The vorticity at which a superconducting ring nucleates in a non-uniform field

The linearized Ginzburg–Landau operator H = (−i∇ − A)² acts on the continuum ring 1/3 < r < 1, with ψ = 0 at r = 1/3 and ∂ψ/∂r = −½ψ at r = 1. The field is B = −2 + 8r², in the hole too, plus a line of 0.5 flux quanta at the centre, so A_φ = 0.5/r − r + 2r³. Which angular factor e^(imφ) has the lowest level E, and what is E?

Bounds are rounded outwards (lower ones down, upper ones up). Gaps come from the printed numbers.

The enclosed flux is Φ = 0.5 − r² + 2r⁴ quanta, and sector m has the potential (m − Φ)²/r². Since 0.375 ≤ Φ ≤ 1.5, any m < 0 or m > 2 has a higher potential everywhere than the nearer of those two, and can't be lowest. Put r = 1/3 + (2/3)x and call the radial function f(x). For f > 0 obeying the boundary conditions, a sector's lowest level lies within the range of Hf/f (Barta). When its numerator and denominator are expanded in x^j(1 − x)^(n − j), with n the larger degree, Hf/f is a weighted mean of the ratios of their coefficients. Numerical solutions suggest separating the sectors at 5.8.

m = 1: Hf = [−(6561 + 26244x + 26244x²)f″ − (13122 + 26244x)f′ + (9025 + 7600x − 2960x² − 26240x³ − 21824x⁴ + 1024x⁵ + 19456x⁶ + 16384x⁷ + 4096x⁸)f]/(2916 + 11664x + 11664x²), with f′(1) = −(1/3)f(1).
  f = x(8 − 8x + 10x² − 20x³ + 29x⁴ − 27x⁵ + 14x⁶ − 3x⁷), f′ = 8 − 16x + 30x² − 80x³ + 145x⁴ − 162x⁵ + 98x⁶ − 24x⁷,
  Hf/f = (98444 + 434748x + 1186750x² − 3702460x³ + 614089x⁴ + 9850297x⁵ − 12990138x⁶ + 4859277x⁷ + 87120x⁸ + 2416x⁹ + 23040x¹⁰ − 52288x¹¹ − 54272x¹² + 60416x¹³ + 8192x¹⁴ − 12288x¹⁵)/(23328 + 69984x + 29160x² − 34992x³ − 32076x⁴ + 26244x⁵ + 64152x⁶ − 160380x⁷ + 128304x⁸ − 34992x⁹).
The ratios are 98444/23328 ≈ 4.22, 1911408/419904 ≈ 4.55, 17609842/3458376 ≈ 5.09, 96079378/17326872 ≈ 5.55, 341375401/59139396 ≈ 5.77, 842463496/145811664 ≈ 5.78, 1516350493/268578180 ≈ 5.65, 2066201019/376790940 ≈ 5.48, 2185658334/406344600 ≈ 5.38, 1811422332/337077936 ≈ 5.37, 1164204900/213357888 ≈ 5.46, 563119452/101173536 ≈ 5.57, 195282333/34784964 ≈ 5.61, 45235908/8188128 ≈ 5.52, 6278877/1180980 ≈ 5.32, 413343/78732 ≈ 5.25, all below 5.8.

m = 0: Hf = [−(6561 + 26244x + 26244x²)f″ − (13122 + 26244x)f′ + (4489 − 5360x + 4816x² + 15232x³ − 1088x⁴ + 1024x⁵ + 19456x⁶ + 16384x⁷ + 4096x⁸)f]/(2916 + 11664x + 11664x²).
  f = x(17 − 17x + 17x² − 31x³ + 44x⁴ − 41x⁵ + 22x⁶ − 5x⁷), f′ = 17 − 34x + 51x² − 124x³ + 220x⁴ − 246x⁵ + 154x⁶ − 40x⁷,
  Hf/f = (299387 + 711741x + 1850189x² − 4947713x³ + 745476x⁴ + 14028643x⁵ − 20064754x⁶ + 8729379x⁷ − 449520x⁸ + 6448x⁹ + 275712x¹⁰ − 175808x¹¹ − 68608x¹² + 95232x¹³ + 8192x¹⁴ − 20480x¹⁵)/(49572 + 148716x + 49572x² − 90396x³ − 34992x⁴ + 32076x⁵ + 99144x⁶ − 236196x⁷ + 198288x⁸ − 58320x⁹).
The ratios are 299387/49572 ≈ 6.04, 5202546/892296 ≈ 5.83, 43250198/7336656 ≈ 5.90, 220094260/36642456 ≈ 6.01, 753424641/124545276 ≈ 6.05, 1836345777/305588052 ≈ 6.01, 3318948548/559889496 ≈ 5.93, 4578427944/780968952 ≈ 5.86, 4902084693/837040716 ≈ 5.86, 4085295696/689855616 ≈ 5.92, 2617757838/433795824 ≈ 6.03, 1255369104/204440760 ≈ 6.14, 432179631/69928596 ≈ 6.18, 100599813/16402500 ≈ 6.13, 14434200/2361960 ≈ 6.11, 1023516/157464 ≈ 6.50, all above 5.8.

m = 2: Hf = [−(6561 + 26244x + 26244x²)f″ − (13122 + 26244x)f′ + (66049 + 20560x − 10736x² − 67712x³ − 42560x⁴ + 1024x⁵ + 19456x⁶ + 16384x⁷ + 4096x⁸)f]/(2916 + 11664x + 11664x²).
  f = x(7 − 7x + 6x² − 3x³), f′ = 7 − 14x + 18x² − 12x³,
  Hf/f = (593563 − 528375x − 137706x² + 786093x³ + 49968x⁴ − 68976x⁵ + 76800x⁶ + 112320x⁷ + 27648x⁸ + 11264x⁹ − 24576x¹⁰ − 12288x¹¹)/(20412 + 61236x + 17496x² − 20412x³ + 34992x⁴ − 34992x⁵).
The ratios are 593563/20412 ≈ 29.08, 6000818/285768 ≈ 21.00, 27224509/1752516 ≈ 15.53, 73707759/6260652 ≈ 11.77, 133852086/14585832 ≈ 9.18, 173991456/23397984 ≈ 7.44, 168458130/26448120 ≈ 6.37, 123803154/21071016 ≈ 5.88, 68601087/11567772 ≈ 5.93, 27473094/4146552 ≈ 6.63, 7144929/866052 ≈ 8.25, 885735/78732 ≈ 11.25, all above 5.8.

So the ground state has m = 1. Polynomials fitted to flatten Hf/f about the numerical energies, checked exactly, for it and for m = 0, which lies about 0.639 higher:
degree | E ≥ | E ≤ | m = 0 level ≥ | ≤ | E's gap/splitting | seconds
3 | 2 | 18 | 4 | 16 | 25 | 0.008
4 | 3.4 | 10.9 | 4.3 | 11.3 | 12 | 0.02
6 | 5.01 | 6.00 | 5.66 | 6.61 | 1.5 | 0.02
8 | 5.41 | 5.52 | 6.051 | 6.149 | 0.17 | 0.03
11 | 5.4573 | 5.4604 | 6.0966 | 6.0995 | 0.0049 | 0.04
15 | 5.458793 | 5.458817 | 6.098013 | 6.098037 | 3.8e-5 | 0.06
20 | 5.458804680 | 5.458804728 | 6.098024826 | 6.098024872 | 7.5e-8 | 0.1

The candidate sectors' lowest levels are about 6.098 (m = 0), 5.459 (m = 1) and 8.152 (m = 2).

The lowest sector as B is scaled, with the flux line fixed:
factor | m | lower | upper
0.3 | 1 | 5.4752 | 5.4753
0.55 | 1 | 5.4432 | 5.4433
0.85 | 1 | 5.4431 | 5.4432
1 | 1 | 5.4588 | 5.4589
1.1 | 1 | 5.4750 | 5.4751
So E is lower at factor 0.55 than at 0.3, although the field is stronger.